A one-dimensional mixture of two Bose gases and two Fermi gases with contact repulsion

Spinless particles fill an infinite line, with ħ = 1, total density 1 and pair potentials λc δ(x − x′). We bound the ground-state energy per particle, E, at λ = 0.05, 0.2, 0.5 and 2.

Species | Density | Mass | c with A | c with B | c with C | c with D
A (boson) | 0.3 | 1 | 4 | 1 | 0 | 3
B (boson) | 0.1 | 5 | 1 | 3 | 2 | 2
C (fermion) | 0.3 | 1.25 | 0 | 2 | – | 1
D (fermion) | 0.3 | 1 | 3 | 2 | 1 | –

Bounds on E and e(γ) are rounded outwards (lower ones down, upper ones up). Gaps come from the printed numbers.

A Lieb–Liniger gas of density n, inverse mass μ and coupling g has the energy density μn³e(γ)/2, with γ = g/(μn). Here e rises from γ at weak coupling to π²/3, and is enclosed from its integral equation, at the unrounded γ. The lowest state of any symmetry is bosonic, so this is a lower bound for any set of species that share μ and g. Split H into such pieces, where the μ's of those that hold a species add to at most its 1/mass, and the g's of those that hold a pair to at most its λc. The pieces' energies add to a lower bound. Like fermions never meet, so their coupling counts as ∞.

λ | Piece | n | μ | g | γ | e(γ) ≥ | Energy
0.05 | ABD | 0.7 | 0.046 | 0.05 | 1.55 | 0.88360 | 0.00697
0.05 | BCD | 0.7 | 0.025 | 0.05 | 2.86 | 1.3138 | 0.00563
0.05 | AD | 0.6 | 0.072 | 0.1 | 2.31 | 1.1546 | 0.00898
0.05 | BC | 0.4 | 0.016 | 0.05 | 7.81 | 2.1281 | 0.00109
0.05 | A | 0.3 | 0.882 | 0.05 | 0.189 | 0.15640 | 0.00186
0.05 | C | 0.3 | 0.759 | ∞ | ∞ | 3.2898 | 0.03371
0.05 | D | 0.3 | 0.857 | ∞ | ∞ | 3.2898 | 0.03806
So E ≥ 0.0963.
0.2 | ABD | 0.7 | 0.11 | 0.2 | 2.60 | 1.240 | 0.0234
0.2 | BCD | 0.7 | 0.076 | 0.2 | 3.76 | 1.533 | 0.0200
0.2 | AD | 0.6 | 0.29 | 0.4 | 2.30 | 1.149 | 0.0360
0.2 | BC | 0.4 | 0.014 | 0.2 | 35.7 | 2.951 | 0.0013
0.2 | A | 0.3 | 0.6 | 0.2 | 1.11 | 0.6923 | 0.0056
0.2 | C | 0.3 | 0.71 | ∞ | ∞ | 3.289 | 0.0315
0.2 | D | 0.3 | 0.524 | ∞ | ∞ | 3.289 | 0.0233
So E ≥ 0.141.
0.5 | ABD | 0.7 | 0.065 | 0.2 | 4.40 | 1.662 | 0.0185
0.5 | BCD | 0.7 | 0.135 | 0.5 | 5.29 | 1.815 | 0.0420
0.5 | AD | 0.6 | 0.71 | 1.3 | 3.05 | 1.365 | 0.1047
0.5 | A | 0.3 | 0.225 | 0.5 | 7.41 | 2.086 | 0.0063
0.5 | C | 0.3 | 0.665 | ∞ | ∞ | 3.289 | 0.0295
0.5 | D | 0.3 | 0.09 | ∞ | ∞ | 3.289 | 0.0040
So E ≥ 0.205. Unused coupling: AB 0.3, BB 0.8, BC 0.5, BD 0.3.
2 | ABD | 0.7 | 0.02 | 0.21 | 15.0 | 2.571 | 0.0088
2 | BCD | 0.7 | 0.18 | 2 | 15.9 | 2.604 | 0.0804
2 | AD | 0.6 | 0.8 | 5.79 | 12.1 | 2.438 | 0.2106
2 | A | 0.3 | 0.18 | 2 | 37.0 | 2.962 | 0.0072
2 | C | 0.3 | 0.62 | ∞ | ∞ | 3.289 | 0.0275
So E ≥ 0.334. Unused coupling: AB 1.79, BB 3.79, BC 2, BD 1.79.

From above, a group of species shares one Lieb–Liniger wavefunction, with μ averaged over its particles and g over its pairs. Groups that overlap are independent, and add the mean field λc n n′ for each two of their species. Separate domains divide the line; n is then the density inside one, and its energy is weighted by its share.

λ | Group | Domain (share) | n | μ | g | γ | e(γ) ≤ | Energy
0.05 | A | 1 (1) | 0.3 | 1 | 0.2 | 0.667 | 0.4641 | 0.00627
0.05 | B | 1 (1) | 0.1 | 0.2 | 0.15 | 7.50 | 2.097 | 0.00021
0.05 | C | 1 (1) | 0.3 | 0.8 | ∞ | ∞ | 3.290 | 0.03553
0.05 | D | 1 (1) | 0.3 | 1 | ∞ | ∞ | 3.290 | 0.04442
Mean field adds 0.02550, so E ≤ 0.1120.
0.2 | A | 1 (1) | 0.3 | 1 | 0.8 | 2.67 | 1.261 | 0.0170
0.2 | B | 1 (1) | 0.1 | 0.2 | 0.6 | 30.0 | 2.894 | 0.0003
0.2 | C | 1 (1) | 0.3 | 0.8 | ∞ | ∞ | 3.290 | 0.0355
0.2 | D | 1 (1) | 0.3 | 1 | ∞ | ∞ | 3.290 | 0.0444
Mean field adds 0.1020, so E ≤ 0.200.
0.5 | A | 1 (0.91) | 30/91 | 1 | 2 | 6.07 | 1.928 | 0.0314
0.5 | C | 1 (0.91) | 30/91 | 0.8 | ∞ | ∞ | 3.290 | 0.0429
0.5 | D | 1 (0.91) | 30/91 | 1 | ∞ | ∞ | 3.290 | 0.0536
0.5 | B | 2 (0.09) | 10/9 | 0.2 | 1.5 | 6.75 | 2.014 | 0.0249
Mean field adds 0.1978, so E ≤ 0.351.
2 | A | 1 (0.49) | 30/49 | 1 | 8 | 13.1 | 2.4892 | 0.13996
2 | C | 1 (0.49) | 30/49 | 0.8 | ∞ | ∞ | 3.2899 | 0.14798
2 | B | 2 (0.08) | 1.25 | 0.2 | 6 | 24.0 | 2.8066 | 0.04385
2 | D | 3 (0.43) | 30/43 | 1 | ∞ | ∞ | 3.2899 | 0.24020
So E ≤ 0.572.

Method | λ = 0.05 | λ = 0.2 | λ = 0.5 | λ = 2
E ≥, pieces of one species (0.03 s per λ) | 0.0864 | 0.097 | 0.107 | 0.118
E ≥, pieces of up to two species (0.09 s) | 0.0938 | 0.132 | 0.195 | 0.314
E ≥, pieces of up to three species (0.1 s) | 0.0963 | 0.141 | 0.205 | 0.334
E ≥, pieces of up to four species (0.1 s) | 0.0963 | 0.141 | 0.205 | 0.334
E ≤, all independent | 0.1120 | 0.200 | 0.363 | 1.139
E ≤, one group | 1.4147 | 1.415 | 1.415 | 1.415
E ≤, all apart | 0.5217 | 0.713 | 0.895 | 1.166
E ≤, best grouping | 0.1120 | 0.200 | 0.351 | 0.572
best gap/upper bound | 14% | 30% | 42% | 42%